LiHe⁴⁺ at a bond length of 2.5: bounding the mean inverse distance from the nucleus of charge 2 from both sides by a moment bootstrap

An electron moves around two fixed nuclei on the z axis: A, of charge 3, at z = −1.25, and B, of charge 2, at z = 1.25. Its distances are a from A and b from B. E is the ground-state energy. In atomic units, without the constant Coulomb energy between A and B,
  H = −∇²/2 + V, with V = −3/a − 2/b.
Take it as known from a trial state that E ≤ −5.30329. The trial state's other means are not bounds, however. The task is to bound the mean inverse distance from the nucleus of charge 2 in the exact state, without a basis set.

Use the prolate spheroidal coordinates λ = 2(a + b)/5 and μ = 2(a − b)/5, and let p = λ² − μ², so that λ ≥ 1, −1 ≤ μ ≤ 1 and V = 4μ/(5p) − 4λ/p. The lowest state is unique and has no nodes, so it is a function of λ and μ. With Δ = ∇²,
  |∇λ|² = 16(λ² − 1)/(25p), |∇μ|² = 16(1 − μ²)/(25p), ∇λ·∇μ = 0, Δλ = 32λ/(25p), Δμ = −32μ/(25p).
The quantity to bound is the mean of O = 4λ/(5p) + 4μ/(5p). In the trial state, which comes from a large variational calculation, this mean is about 0.404 (computed).

Let ψ be the lowest state, ⟨X⟩ the mean of X with weight |ψ|², and g = ∇ ln ψ. For any function f, ⟨f(H − E)⟩ = 0, which after integrating by parts reads
  ⟨f|g|²/2 + f(V − E) − Δf/4⟩ = 0.
For any vector field Y, integrating by parts gives
  ⟨Y·g + div Y/2⟩ = 0,
where div(h∇v) = ∇h·∇v + hΔv. Here Y and ∇f must stay bounded near the charges, have no jumps, and grow at most like a power, so that no boundary term is left. The bootstrap keeps a few of these identities, forgets that they come from a wave function, and allows any probability distribution of the configuration and of g that satisfies them. The bound is the most extreme mean of any allowed distribution. An identity that this distribution already satisfies can't improve it alone. One that it violates may not either, if other distributions tie with it. To prove a bound, add the identities with multipliers, so that f and Y become sums. Completing the square in g gives
  ⟨f(V − E) − Δf/4 + div Y/2 − |Y|²/(2f)⟩ ≤ 0, provided that f ≥ 0.
As f ≥ 0, this stays true with E raised to −5.30329. Call the function in these brackets U. Then if O + U ≥ C everywhere, ⟨O⟩ ≥ C, and if O − U ≤ C everywhere, ⟨O⟩ ≤ C. “Proved” means that this was verified rigorously for all configurations by Bernstein subdivision. Proved bounds are rounded outwards. Limits are for ε → 0⁺, and a vanishing probability can still add to a mean that is large there. The distributions are rounded, so they meet even the kept identities only to within about 3% of their terms.

Each round scans a list of 26 simple identities (27 for the upper bound) for single additions, taking each f with its matching Y. It also looks for groups, by adding all the identities up to some degree and, if they gain, dropping the least useful in turn. It sets aside additions that gain too little, are numerically doubtful, or would bring more than 6 new identities or 14 in all. Of the rest it keeps the one with the largest estimate of ln(old gap/new gap)/(n + 1), even if another has a better bound. Here n is the number of identities added, and the gap is to the trial state's mean of O. Any other additions shown are picked afterwards, and only if their bounds are worse and don't nearly tie. The tests on the distributions also come afterwards, and play no part in the choice.

First the lower bound. Start with (1) and (2):
  (1) f = 1: ⟨|g|²⟩/2 + 4⟨μ/p⟩/5 − 4⟨λ/p⟩ − E = 0.
  (2) Y = ∇λ: ⟨∇λ·g⟩ + 16⟨λ/p⟩/25 = 0.
These alone give nothing beyond the range of O itself (computed).

Round 1. Some of the candidate identities:
  (3) Y = ∇μ: ⟨∇μ·g⟩ − 16⟨μ/p⟩/25 = 0.
  (4) Y = μ∇λ: ⟨μ∇λ·g⟩ + 16⟨λμ/p⟩/25 = 0.
Adding identities to those kept so far would give (computed):
  (3): ⟨O⟩ ≥ 0.402
  (4): no gain (meaning under about 1% of what is left to gain)
Keep (3). With f = 0.5 and Y = 1.875∇λ + 1.875∇μ, ⟨O⟩ ≥ 0.40164 is proved.
The allowed distribution with the smallest ⟨O⟩ is about this one (computed), which no wave function has:
  probability 0.571 at λ = 1/ε + 1, μ = 0 (far away, in the midplane), with g = −3.75∇λ − 3.75∇μ
  probability 0.36 at λ = 1, μ = 0 (between A and B, in the midplane), with g = −3.75∇λ − 3.75∇μ
  probability 0.069 at λ = 1, μ = 0.5 (between A and B, 0.63 from B), with g = −3.75∇λ − 3.75∇μ
  probability 3.3ε at λ = 1, μ = ε − 1 (at A), with g = −3.75∇λ − 3.75∇μ

Round 2. Some of the candidate identities, tested on this distribution with E = −5.30329:
  (5) f = μ: ⟨μ|g|²⟩/2 + 8⟨μ/p⟩/25 − 4⟨λμ/p⟩ + 4⟨μ²/p⟩/5 − E⟨μ⟩ = 0.
    Here the left side is 0.16 − 0.51 + 6.42 + 1.34 + 0.18 ≈ 7.59.
  (4) as above.
    Here the left side is 0 − 1.03 ≈ −1.03.
  (6) Y = μ∇μ: ⟨μ∇μ·g⟩ + 8⟨1/p⟩/25 − 24⟨μ²/p⟩/25 = 0.
    Here the left side is −0.08 + 0.67 − 1.61 ≈ −1.02.
  (7) f = λ: ⟨λ|g|²⟩/2 − 8⟨λ/p⟩/25 − 4⟨λ²/p⟩ + 4⟨λμ/p⟩/5 − E⟨λ⟩ = 0.
    Here the left side tends to +∞.
  (8) Y = λ∇μ: ⟨λ∇μ·g⟩ − 16⟨λμ/p⟩/25 = 0.
    Here the left side is −1.03 + 1.03 ≈ 0.00.
  (9) Y = λ∇λ: ⟨λ∇λ·g⟩ + 24⟨λ²/p⟩/25 − 8⟨1/p⟩/25 = 0.
    Here the left side tends to −∞.
Adding identities to those kept so far would give (computed):
  (4) and (5): no gain
  (4): no gain
  (7) and (9): no gain
  (8): no gain
  (4), (5), (6), (7), (8) and (9): ⟨O⟩ ≥ 0.40300
Keep (4), (5), (6), (7), (8) and (9). Leaving one of them out would give, for example (computed):
  (4), (5), (6), (7) and (8) alone: ⟨O⟩ ≥ 0.40173
  (4), (5), (6), (7) and (9) alone: no gain
With f = 0.497285 + 0.09384λ − 0.0956μ and Y = (1.85906 + 0.382λ − 0.3935μ)∇λ + (1.745 + 0.38λ − 0.39μ)∇μ, ⟨O⟩ ≥ 0.40298 is proved.
The allowed distribution with the smallest ⟨O⟩ is about this one (computed), which no wave function has:
  probability 0.543 at λ = 1.128, μ = −0.77 (0.45 from A), with g = −3.83∇λ − 3.66∇μ
  probability 0.29 at λ = 1.34, μ = −1 (on the axis, 0.43 from A), with g = −3.85∇λ − 3.68∇μ
  probability 0.11 at λ = 1.27, μ = −0.4 (1.1 from A), with g = −3.82∇λ − 3.64∇μ
  probability 0.057 at λ = 1, μ = −0.954 (between A and B, 0.058 from A), with g = −3.83∇λ − 3.66∇μ
  probability 0.012ε at λ = 1/ε + 1, μ = 0 (far away, in the midplane), with g = −4.07∇λ − 4.05∇μ

Round 3. Some of the candidate identities, tested on this distribution with E = −5.30329:
  (10) f = μ²: ⟨μ²|g|²⟩/2 − 8⟨1/p⟩/25 + 24⟨μ²/p⟩/25 − 4⟨λμ²/p⟩ + 4⟨μ³/p⟩/5 − E⟨μ²⟩ = 0.
    Here the left side is 3.11 − 0.60 + 1.37 − 6.46 − 1.03 + 3.61 ≈ 0.00.
  (11) Y = μ²∇λ: ⟨μ²∇λ·g⟩ + 16⟨λμ²/p⟩/25 = 0.
    Here the left side is −1.05 + 1.03 ≈ −0.02.
  (12) Y = μ²∇μ: ⟨μ²∇μ·g⟩ + 16⟨μ/p⟩/25 − 32⟨μ³/p⟩/25 = 0.
    Here the left side is −0.60 − 1.03 + 1.64 ≈ 0.01.
  (13) f = λ²: ⟨λ²|g|²⟩/2 + 8⟨1/p⟩/25 − 24⟨λ²/p⟩/25 − 4⟨λ³/p⟩ + 4⟨λ²μ/p⟩/5 − E⟨λ²⟩ = 0.
    Here the left side tends to +∞.
  (14) f = λμ: ⟨λμ|g|²⟩/2 + 4⟨λμ²/p⟩/5 − 4⟨λ²μ/p⟩ − E⟨λμ⟩ = 0.
    Here the left side is −4.42 + 1.29 + 8.37 − 5.15 ≈ 0.09.
  (15) Y = λμ∇λ: ⟨λμ∇λ·g⟩ + 24⟨λ²μ/p⟩/25 − 8⟨μ/p⟩/25 = 0.
    Here the left side is 1.48 − 2.01 + 0.52 ≈ −0.01.
  (16) Y = λ²∇λ: ⟨λ²∇λ·g⟩ + 32⟨λ³/p⟩/25 − 16⟨λ/p⟩/25 = 0.
    Here the left side tends to −∞.
Adding identities to those kept so far would give (computed):
  (10), (11), (12) and (13): ⟨O⟩ ≥ 0.40317
  (14) and (15): ⟨O⟩ ≥ 0.40300
  (11): ⟨O⟩ ≥ 0.40304
  (15): no gain
  (13) and (16): ⟨O⟩ ≥ 0.40309
Keep (10), (11), (12) and (13). Leaving one of them out would give, for example (computed):
  (10), (11) and (12) alone: ⟨O⟩ ≥ 0.40305
  (10), (11) and (13) alone: ⟨O⟩ ≥ 0.40309
With f = 0.719689 + 0.072λ − 0.23615μ + 0.004λ² − 0.089μ² and Y = (2.65534 + 0.369λ − 0.9269μ − 0.356μ²)∇λ + (2.437 + 0.3λ − 1.11μ − 0.36μ²)∇μ, ⟨O⟩ ≥ 0.40315 is proved.
One more round was tried, but did not end in a better proved bound.

Now the upper bound. Start with (1) and (2).
With f = 0.9 and Y = 7∇λ, ⟨O⟩ ≤ 12.7 is proved.
The allowed distribution with the largest ⟨O⟩ is about this one (computed), which no wave function has:
  probability 1 at λ = 1/ε + 1, μ = 0 (far away, in the midplane), with g = −7.78∇λ
  probability 16ε at λ = 1 + ε, μ = 1 (at B), with g = −7.78∇λ

Round 1. Some of the candidate identities, tested on this distribution with E = −5.30329:
  (3) as above.
    Here the left side is 0 − 5.12 ≈ −5.12.
  (4) as above.
    Here the left side is 0 + 5.12 ≈ 5.12.
  (6) as above.
    Here the left side is 0 + 2.56 − 7.68 ≈ −5.12.
Adding identities to those kept so far would give (computed):
  (3): ⟨O⟩ ≤ 8.8
  (4): no gain
  (6): ⟨O⟩ ≤ 1.0
Keep (6). With f = 1 and Y = 4.1∇λ − 3.8μ∇μ, ⟨O⟩ ≤ 0.98 is proved.
The allowed distribution with the largest ⟨O⟩ is about this one (computed), which no wave function has:
  probability 0.8 at λ = 1.13, μ = −0.88 (0.31 from A), with g = −4.1∇λ − 3.34∇μ
  probability 0.2 at λ = 1.131, μ = 0.88 (0.31 from B), with g = −4.1∇λ + 3.34∇μ

Round 2. Some of the candidate identities, tested on this distribution with E = −5.30329:
  (12) as above.
    Here the left side is −0.45 − 0.67 + 1.04 ≈ −0.08.
  (3) as above.
    Here the left side is −0.577 + 0.673 ≈ 0.096.
  (10) as above.
    Here the left side is 3.54 − 0.64 + 1.48 − 6.96 − 0.65 + 4.11 ≈ 0.88.
  (11) as above.
    Here the left side is −1.12 + 1.11 ≈ −0.01.
  (8) as above.
    Here the left side is −0.651 + 0.761 ≈ 0.110.
Adding identities to those kept so far would give (computed):
  (12): no gain
  (3): ⟨O⟩ ≤ 0.95
  (10) and (11): ⟨O⟩ ≤ 0.59
  (8): ⟨O⟩ ≤ 0.95
Keep (10) and (11). Leaving one of them out would give, for example (computed):
  (10) alone: ⟨O⟩ ≤ 0.88
  (11) alone: no gain
With f = 0.715 + 0.6μ² and Y = (2.88 + 2.2μ²)∇λ − 4.2μ∇μ, ⟨O⟩ ≤ 0.591 is proved.
The allowed distribution with the largest ⟨O⟩ is about this one (computed), which no wave function has:
  probability 0.66 at λ = 1.136, μ = −0.79 (0.43 from A), with g = −3.9∇λ − 3.05∇μ
  probability 0.19 at λ = 1.137, μ = −1 (on the axis, 0.17 from A), with g = −3.86∇λ − 3.19∇μ
  probability 0.15 at λ = 1.138, μ = 0.65 (0.61 from B), with g = −3.93∇λ + 2.82∇μ

Round 3. Some of the candidate identities, tested on this distribution with E = −5.30329:
  (17) Y = μ³∇λ: ⟨μ³∇λ·g⟩ + 16⟨λμ³/p⟩/25 = 0.
    Here the left side is 0.788 − 0.793 ≈ −0.005.
  (3) as above.
    Here the left side is −0.548 + 0.845 ≈ 0.297.
  (18) f = μ³: ⟨μ³|g|²⟩/2 − 24⟨μ/p⟩/25 + 48⟨μ³/p⟩/25 − 4⟨λμ³/p⟩ + 4⟨μ⁴/p⟩/5 − E⟨μ³⟩ = 0.
    Here the left side is −2.00 + 1.27 − 2.09 + 4.96 + 0.85 − 2.51 ≈ 0.48.
  (12) as above.
    Here the left side is −0.38 − 0.84 + 1.40 ≈ 0.18.
  (7) as above.
    Here the left side is 4.45 − 0.66 − 9.36 − 1.20 + 6.03 ≈ −0.74.
  (9) as above.
    Here the left side is −1.49 + 2.25 − 0.58 ≈ 0.18.
  (5) as above.
    Here the left side is −2.56 − 0.42 + 6.00 + 1.07 − 3.26 ≈ 0.83.
  (4) as above.
    Here the left side is 0.954 − 0.960 ≈ −0.006.
Adding identities to those kept so far would give (computed):
  (3): ⟨O⟩ ≤ 0.553
  (12): ⟨O⟩ ≤ 0.562
  (17) and (18): ⟨O⟩ ≤ 0.529
  (7) and (9): ⟨O⟩ ≤ 0.584
  (4) and (5): ⟨O⟩ ≤ 0.553
Keep (17) and (18). Leaving one of them out would give, for example (computed):
  (17) alone: no gain
  (18) alone: ⟨O⟩ ≤ 0.564
With f = 0.582 + 0.9μ² + 0.3μ³ and Y = (2.36 + 3.2μ² + μ³)∇λ − 3.88μ∇μ, ⟨O⟩ ≤ 0.532 is proved.
The allowed distribution with the largest ⟨O⟩ is about this one (computed), which no wave function has:
  probability 0.7 at λ = 1.137, μ = −0.85 (0.36 from A), with g = −3.87∇λ − 3.15∇μ
  probability 0.19 at λ = 1.14, μ = 0.4 (0.93 from B), with g = −3.94∇λ + 2.08∇μ
  probability 0.11 at λ = 1.138, μ = −1 (on the axis, 0.17 from A), with g = −3.86∇λ − 3.28∇μ

Round 4. Some of the candidate identities, tested on this distribution with E = −5.30329:
  (14) as above.
    Here the left side is −3.11 + 1.17 + 6.98 − 3.79 ≈ 1.25.
  (15) as above.
    Here the left side is 1.11 − 1.68 + 0.43 ≈ −0.14.
  (3) as above.
    Here the left side is −0.500 + 0.864 ≈ 0.364.
  (7) as above.
    Here the left side is 4.29 − 0.64 − 9.15 − 1.23 + 6.03 ≈ −0.70.
  (9) as above.
    Here the left side is −1.46 + 2.19 − 0.57 ≈ 0.16.
Adding identities to those kept so far would give (computed):
  (14) and (15): no gain
  (3): ⟨O⟩ ≤ 0.492
  (7) and (9): ⟨O⟩ ≤ 0.526
Keep (3). With f = 0.491 + μ² + 0.45μ³ and Y = (1.92 + 3.8μ² + 1.7μ³)∇λ + (0.16 − 3.35μ)∇μ, ⟨O⟩ ≤ 0.494 is proved.

Together, 0.40315 ≤ ⟨O⟩ ≤ 0.494.